Order of two Bloch levels at S in an orthorhombic lattice with space group Pmna

A particle in the infinite continuum has H = −∇² + V, with

V = −0.1 C₁ + 0.1 C₂ + 0.1 C₃
C₁ = cos y
C₂ = sin y sin z
C₃ = cos x cos z

The coordinates are the phases bᵢ·r of the cell's reciprocal basis, so ∇² = ∂x² + 0.75∂y² + 1.25∂z², with energies in units of ħ²b₁²/2m. Reciprocal vectors G = (h, j, l) have integer entries, and |G|² = h² + 0.75j² + 1.25l².

At Bloch vector k = (1/2, 1/2, 0), sector A is even under (x, y, z) → (−x, −y, −z), and odd under (−x, y, z). Sector B is even under (x, −y, −z), and odd under (−x + π, −y, z + π). Bound their lowest levels, E_A and E_B, and Δ = E_B − E_A.

Bounds are rounded outwards (lower ones down, upper ones up). Percentages, and bounds on Δ for this V, come from the printed numbers.

Term by term V ≥ −(0.1×1 + 0.1×1 + 0.1×1) = −0.3, and subdividing the cell proves V ≥ v = −0.201.

Sector A has symmetrized waves of kinetic energy 0.4375, 1.6875, 1.6875, …, of which 13 are needed.

function | kinetic energy t | mean square
f₁ = sin(x/2) sin(y/2) | 0.4375 | 1/4
f₂ = sin(x/2) sin(y/2 + z) | 1.6875 | 1/4
f₃ = sin(x/2) sin(y/2 − z) | 1.6875 | 1/4
f₄ = sin(x/2) sin(3y/2) | 1.9375 | 1/4
f₅ = sin(3x/2) sin(y/2) | 2.4375 | 1/4
f₆ = sin(x/2) sin(3y/2 + z) | 3.1875 | 1/4
f₇ = sin(x/2) sin(3y/2 − z) | 3.1875 | 1/4
f₈ = sin(3x/2) sin(y/2 + z) | 3.6875 | 1/4
f₉ = sin(3x/2) sin(y/2 − z) | 3.6875 | 1/4
f₁₀ = sin(x/2) sin(y/2 + 2z) | 5.4375 | 1/4
f₁₁ = sin(x/2) sin(y/2 − 2z) | 5.4375 | 1/4
f₁₂ = sin(x/2) sin(3y/2 − 2z) | 6.9375 | 1/4
f₁₃ = sin(3x/2) sin(y/2 − 2z) | 7.4375 | 1/4

C₁f₁ = −(1/2) f₁ + (1/2) f₄
C₂f₁ = (1/4) f₂ − (1/4) f₃ − (1/4) f₆ + (1/4) f₇
C₃f₁ = −(1/4) f₂ − (1/4) f₃ + (1/4) f₈ + (1/4) f₉
Vf₁ = 0.05 f₁ − 0.05 f₃ − 0.05 f₄ − 0.025 f₆ + 0.025 f₇ + 0.025 f₈ + 0.025 f₉
C₁f₃ = −(1/2) f₂ + (1/2) f₇
C₂f₃ = −(1/4) f₁ − (1/4) f₄ + (1/4) f₁₀ + (1/4) f₁₂
C₃f₃ = −(1/4) f₁ + (1/4) f₅ − (1/4) f₁₁ + (1/4) f₁₃
Vf₃ = −0.05 f₁ + 0.05 f₂ − 0.025 f₄ + 0.025 f₅ − 0.05 f₇ + 0.025 f₁₀ − 0.025 f₁₁ + 0.025 f₁₂ + 0.025 f₁₃

So f₁ has energy θ = 0.4375 + 0.05 = 0.4875, and squared couplings (after normalization) w₃ = 0.05² = 0.0025, w₄ = 0.05² = 0.0025, w₆ = 0.025² = 0.000625, w₇ = 0.025² = 0.000625, w₈ = 0.025² = 0.000625 and w₉ = 0.025² = 0.000625. Orthogonal to f₁ and f₃, H ≥ t + v ≥ 1.6875 − 0.201 = 1.4865. So E = 0.4824 is a lower bound if the Schur complement of H − E on f₁ and f₃ is nonnegative. Each other function lowers that by at most the product of its couplings over t + v − E, which leaves 1/4 × [[a, b], [b, c]], with
a = 0.0051 − 0.0025/1.2541 − 0.00125/2.5041 − 0.00125/3.0041 ≥ 0.00219
c = 1.2051 − 0.0025/1.0041 − 0.000625/1.2541 − 0.000625/1.7541 − 0.0025/2.5041 − 0.00125/4.7541 − 0.000625/6.2541 − 0.000625/6.7541 ≥ 1.2003
|b| = |−0.05 − 0.00125/1.2541 + 0.00125/2.5041| ≤ 0.0505
As a > 0 and ac ≥ b², E_A ≥ 0.4824. From above, f₁ + u f₃ has energy (0.4875 − 0.1 u + 1.6875 u²)/(1 + u²), and u = 0.042 gives E_A ≤ 0.4855.

Sector B starts at t = 0.4375, 1.6875, 1.6875, …, of which 13 are needed.

function | t | mean square
g₁ = cos(x/2) cos(y/2) − sin(x/2) cos(y/2) | 0.4375 | 1/2
g₂ = cos(x/2) cos(y/2 + z) + sin(x/2) cos(y/2 − z) | 1.6875 | 1/2
g₃ = sin(x/2) cos(y/2 + z) + cos(x/2) cos(y/2 − z) | 1.6875 | 1/2
g₄ = cos(x/2) cos(3y/2) − sin(x/2) cos(3y/2) | 1.9375 | 1/2
g₅ = cos(3x/2) cos(y/2) + sin(3x/2) cos(y/2) | 2.4375 | 1/2
g₆ = cos(x/2) cos(3y/2 + z) + sin(x/2) cos(3y/2 − z) | 3.1875 | 1/2
g₇ = sin(x/2) cos(3y/2 + z) + cos(x/2) cos(3y/2 − z) | 3.1875 | 1/2
g₈ = cos(3x/2) cos(y/2 + z) − sin(3x/2) cos(y/2 − z) | 3.6875 | 1/2
g₉ = sin(3x/2) cos(y/2 + z) − cos(3x/2) cos(y/2 − z) | 3.6875 | 1/2
g₁₀ = cos(x/2) cos(y/2 + 2z) − sin(x/2) cos(y/2 − 2z) | 5.4375 | 1/2
g₁₁ = sin(x/2) cos(y/2 + 2z) − cos(x/2) cos(y/2 − 2z) | 5.4375 | 1/2
g₁₂ = sin(x/2) cos(3y/2 + 2z) − cos(x/2) cos(3y/2 − 2z) | 6.9375 | 1/2
g₁₃ = sin(3x/2) cos(y/2 + 2z) + cos(3x/2) cos(y/2 − 2z) | 7.4375 | 1/2

C₁g₁ = (1/2) g₁ + (1/2) g₄
C₂g₁ = −(1/4) g₂ + (1/4) g₃ − (1/4) g₆ + (1/4) g₇
C₃g₁ = (1/4) g₂ + (1/4) g₃ + (1/4) g₈ − (1/4) g₉
Vg₁ = −0.05 g₁ + 0.05 g₃ − 0.05 g₄ − 0.025 g₆ + 0.025 g₇ + 0.025 g₈ − 0.025 g₉
C₁g₃ = (1/2) g₂ + (1/2) g₇
C₂g₃ = (1/4) g₁ − (1/4) g₄ − (1/4) g₁₀ − (1/4) g₁₂
C₃g₃ = (1/4) g₁ + (1/4) g₅ − (1/4) g₁₁ + (1/4) g₁₃
Vg₃ = 0.05 g₁ − 0.05 g₂ − 0.025 g₄ + 0.025 g₅ − 0.05 g₇ − 0.025 g₁₀ − 0.025 g₁₁ − 0.025 g₁₂ + 0.025 g₁₃

Here θ = 0.4375 − 0.05 = 0.3875, and w₃ = 0.05² = 0.0025, w₄ = 0.05² = 0.0025, w₆ = 0.025² = 0.000625, w₇ = 0.025² = 0.000625, w₈ = 0.025² = 0.000625 and w₉ = 0.025² = 0.000625. Keeping g₁ and g₃, with E = 0.3828 below 1.6875 − 0.201:
a = 0.0047 − 0.0025/1.3537 − 0.00125/2.6037 − 0.00125/3.1037 ≥ 0.00197
c = 1.3047 − 0.0025/1.1037 − 0.000625/1.3537 − 0.000625/1.8537 − 0.0025/2.6037 − 0.00125/4.8537 − 0.000625/6.3537 − 0.000625/6.8537 ≥ 1.30022
|b| = |0.05 − 0.00125/1.3537 + 0.00125/2.6037| ≤ 0.04956
As a > 0 and ac ≥ b², E_B ≥ 0.3828. From above, g₁ + u g₃ has energy (0.3875 + 0.1 u + 1.6875 u²)/(1 + u²), and u = −0.038 gives E_B ≤ 0.3856.

So far −0.1027 ≤ Δ ≤ −0.0968, which already puts B lower. Now let P project on a sector's n functions of least kinetic energy, listed above or not. Ritz's upper bound ignores the rest. Schur's lower bound keeps the couplings to them, but lowers V to −0.201 among them. Aronszajn's lowers W = V + 0.201 ≥ 0 to WP(PWP)⁻¹PW, and also bounds the second level, which Temple's inequality needs.

sector | n | Ritz (upper) | Schur | Aronszajn | Temple | (upper − best lower)/splitting | time
A | 1 | 0.4875 | 0.4821 | 0.4822 | 0.4799 | 5.3% | 5 ms
A | 3 | 0.4855 | 0.4824 | 0.4825 | 0.4810 | 3.0% | 4 ms
A | 7 | 0.48320 | 0.48278 | 0.48278 | 0.48210 | 0.42% | 5 ms
A | 17 | 0.48281474 | 0.48281416 | 0.48281416 | 0.48281139 | 0.00058% | 6 ms
B | 1 | 0.3875 | 0.3825 | 0.3826 | 0.3806 | 4.9% | 6 ms
B | 3 | 0.3856 | 0.3828 | 0.3829 | 0.3815 | 2.7% | 4 ms
B | 7 | 0.38355 | 0.38314 | 0.38314 | 0.38254 | 0.41% | 5 ms
B | 17 | 0.38316290 | 0.38316237 | 0.38316237 | 0.38316006 | 0.00053% | 7 ms

Hence −0.09965237 ≤ Δ ≤ −0.09965126, and B is lower. Among all the levels at this k (uncertified), E_A is shared by bands 3 and 4 and E_B is shared by bands 1 and 2.

First-order perturbation theory gives Δ = −0.1. Second order gives 0.4875 − 0.0025/1.25 − 0.0025/1.5 − 0.00125/2.75 − 0.00125/3.25 ≈ 0.48299 for A, which is provably too high, by about 0.18% of |Δ|. For B it gives 0.3875 − 0.0025/1.25 − 0.0025/1.5 − 0.00125/2.75 − 0.00125/3.25 ≈ 0.38299, which is provably too low, by about 0.17% of |Δ|.

By Hellmann–Feynman, ⟨C⟩ is a level's slope in that term's amplitude. The means in the converged states are uncertified, and the last column is proved.

term | mean in f₁ | in state A | in g₁ | in state B | Δ without the term
C₁ | −1/2 | −0.46 | 1/2 | 0.53 | [−0.000001, 0.000001]
C₂ | 0 | −0.03 | 0 | −0.03 | [−0.0999, −0.0998]
C₃ | 0 | −0.03 | 0 | −0.03 | [−0.0997, −0.0996]